Two qubits with ZZ coupling, and two modes with transverse and longitudinal coupling

With Pauli matrices X, Y, Z and untruncated oscillators a and b, in units of a's quantum,
H = 0.25(Z₁ + Z₂) − 0.25Z₁Z₂ + a†a + 2b†b + 0.3(X₁ + X₂)(a + a†) + 0.3(Z₁ − Z₂)(b + b†).
Bound the ground energy E from below, by sums of squares and by constraints on the ground state's moments.

Bounds are rounded outwards (lower ones down, upper ones up). Gaps and percentages come from the printed numbers, unless stated otherwise.

H is real and commutes with Z₁Z₂(−1)^(a†a) and the relabelling (2 → 1, 1 → 2, b → −b). A Ritz state with up to 8 quanta gives E ≤ −0.86669014, which is S ≈ 0.117 below the uncoupled level at −0.750. Dropping the squares A†A with A = 0.3(X₁ + X₂) + a and 2A†A with A = 0.15(Z₁ − Z₂) + b leaves −0.27 + 0.25(Z₁ + Z₂) − 0.18X₁X₂ − 0.16Z₁Z₂, so E ≥ −0.9615, a gap of 0.81 S.

Any other squares A†A may be dropped too, if what remains acts on the qubits alone. Letting A combine a, a†, b, b† and qubit operators of the same symmetry gives −0.8759, closing 90% of that gap. Further terms in A, the best pair first, with the runners-up in brackets:
Z₁Z₂b and Z₁Z₂b†: −0.8724, 94% closed (in their place, the pair with X₁X₂a would reach about −0.8732 and that with Z₁Z₂a −0.8735).
X₁X₂a and X₁X₂a†: −0.8699, 97% closed (in their place, the pair with Z₁Z₂a would reach about −0.8699 and that with Y₁Y₂a −0.8704).
(X₁a − X₂a) and (X₁a† − X₂a†): −0.8687, 98% closed (in their place, the pair with (i(Y₁Z₂a − Z₁Y₂a)) would reach about −0.8687 and that with Y₁Y₂a −0.8696).
X₁X₂b and X₁X₂b†: −0.86742, 99% closed (in their place, the pair with Y₁Y₂b would reach about −0.86743 and that with (i(Y₁Z₂a − Z₁Y₂a)) −0.86824).
(i(Y₁Z₂a − Z₁Y₂a)) and (i(Y₁Z₂a† − Z₁Y₂a†)): −0.86705, 99.6% closed (in their place, the pair with Y₁Y₂a would reach about −0.86730 and that with Z₁Z₂a −0.86730).

Pruned and rounded, such a certificate is H = R + Σ Qᵢⱼvᵢ†vⱼ, with Q positive semidefinite and given by its lower triangle:
v = (X₁ + X₂, i(Y₁ + Y₂), X₁Z₂ + Z₁X₂, a, a†),
Q = [0.144; −0.115, 0.116; 0.01, −0.013, 0.002; 0.235, −0.073, −0.009, 0.95; 0.065, −0.073, 0.009, 0, 0.05].
v = (Z₁ − Z₂, i(X₁Y₂ − Y₁X₂), b, b†, Z₁Z₂b, Z₁Z₂b†),
Q = [0.088; 0.059, 0.055; 0.129, 0.021, 0.991; 0.021, 0.021, 0, 0.009; −0.129, −0.021, 0.008, 0, 0.991; −0.021, −0.021, 0, −0.008, 0, 0.009].
Expanding reproduces H's terms with oscillators, here up to adjoints and relabelling:
X₁a: 0.235 + 0.065 = 0.3
Z₁b: 0.129 + 0.021 + 0.129 + 0.021 = 0.3
a†a: 0.95 + 0.05 = 1
b†b: 0.991 + 0.009 + 0.991 + 0.009 = 2
iY₁a: 0.073 − 0.073 = 0
X₁Z₂a: −0.009 + 0.009 = 0
iX₁Y₂b: −0.021 + 0.021 − 0.021 + 0.021 = 0
Z₁Z₂b†b: 2·0.008 − 2·0.008 = 0
What remains is R = −0.878, so E ≥ −0.878. This short version closes 88% of the first gap.

Allowing every A that is linear in the oscillators is the same as minimizing ⟨H⟩ over moments of degree 2 with all ⟨A†A⟩ ≥ 0, and gives −0.866730. An eigenstate also has ⟨[H, O]⟩ = 0, which that optimum violates. For example, with shares from unrounded bounds:
[H, Z₁b] = −0.3 + 0.3Z₁Z₂ − 2Z₁b − 0.6i(Y₁ab + Y₁a†b) has the mean 4.2e-4. Imposed alone, it closes 1.6% of what is left.
[H, iX₁Y₂b] = −0.3(X₁X₂ + Y₁Y₂) + 0.5(X₁X₂b − Y₁Y₂b) − 2iX₁Y₂b − 0.6(X₁Z₂ab + X₁Z₂a†b + X₁X₂b² + X₁X₂b†b + Y₁Y₂b² + Y₁Y₂b†b) has the mean −3.8e-4. Imposed alone, it closes under 1% of what is left.
A ground state has ⟨O†[H, O]⟩ ≥ 0 as well, since O cannot lower its energy. The cases that limit the fourth moments are
O = a²: ⟨0.6(X₁a†²a + X₂a†²a) + 2a†²a²⟩ ≤ 0.
O = ab: ⟨0.3(Z₁a†b†a − Z₂a†b†a + X₁a†b†b + X₂a†b†b) + 3a†b†ab⟩ ≤ 0.
O = b²: ⟨0.6(Z₁b†²b − Z₂b†²b) + 4b†²b²⟩ ≤ 0.

In the table O runs over the products whose commutator fits the degree, and ⟨Oᵢ†[H, Oⱼ]⟩ is a positive matrix.
constraints | moments | lower bound | gap/S | time
degree 2: squares | 40 | −0.866730 | 3.4e-4 | 10 ms
and [H, O] | 40 | −0.866723 | 2.8e-4 | 10 ms
and O†[H, O] | 40 | −0.866723 | 2.8e-4 | 20 ms
degree 4: squares alone | 165 | −0.866730 | 3.4e-4 | 70 ms
and O†[H, O] for O = a², ab, b² | 165 | −0.86669084 | 6.0e-6 | 80 ms
and [H, O] | 165 | −0.86669066 | 4.4e-6 | 0.1 s
and O†[H, O] | 165 | −0.86669016* | 1.7e-7 | 0.3 s
*Proved, but the solver was too inaccurate to tell whether these constraints give more.
Squares of degree 4 alone gain nothing, as their quartic terms cannot cancel. The solver's residuals are bounded with the ground state's ‖aᵏψ‖ ≤ 0.6ᵏ and ‖bᵏψ‖ ≤ 0.3ᵏ, which follow from taking those powers for O. Maximizing ⟨H⟩ under the last row's constraints gives E ≤ −0.8666901 with no trial state.

With ⟨H⟩ held below the Ritz bound, the sixth row encloses these moments of the equal mixture of ground states:
moment | first row's optimum (uncertified) | proved
⟨Z₁⟩ | −0.902 | [−0.9025, −0.9024]
⟨Z₁Z₂⟩ | 0.858 | [0.8577, 0.8578]
⟨X₁a⟩ | −0.238 | [−0.2375, −0.2374]
⟨Z₁b⟩ | −0.011 | [−0.0108, −0.0107]
⟨a²⟩ | 0.143 | [0.1424, 0.1425]
⟨a†a⟩ | 0.094 | [0.0935, 0.0936]
⟨b†b⟩ | 0.002 | [0.0016, 0.0017]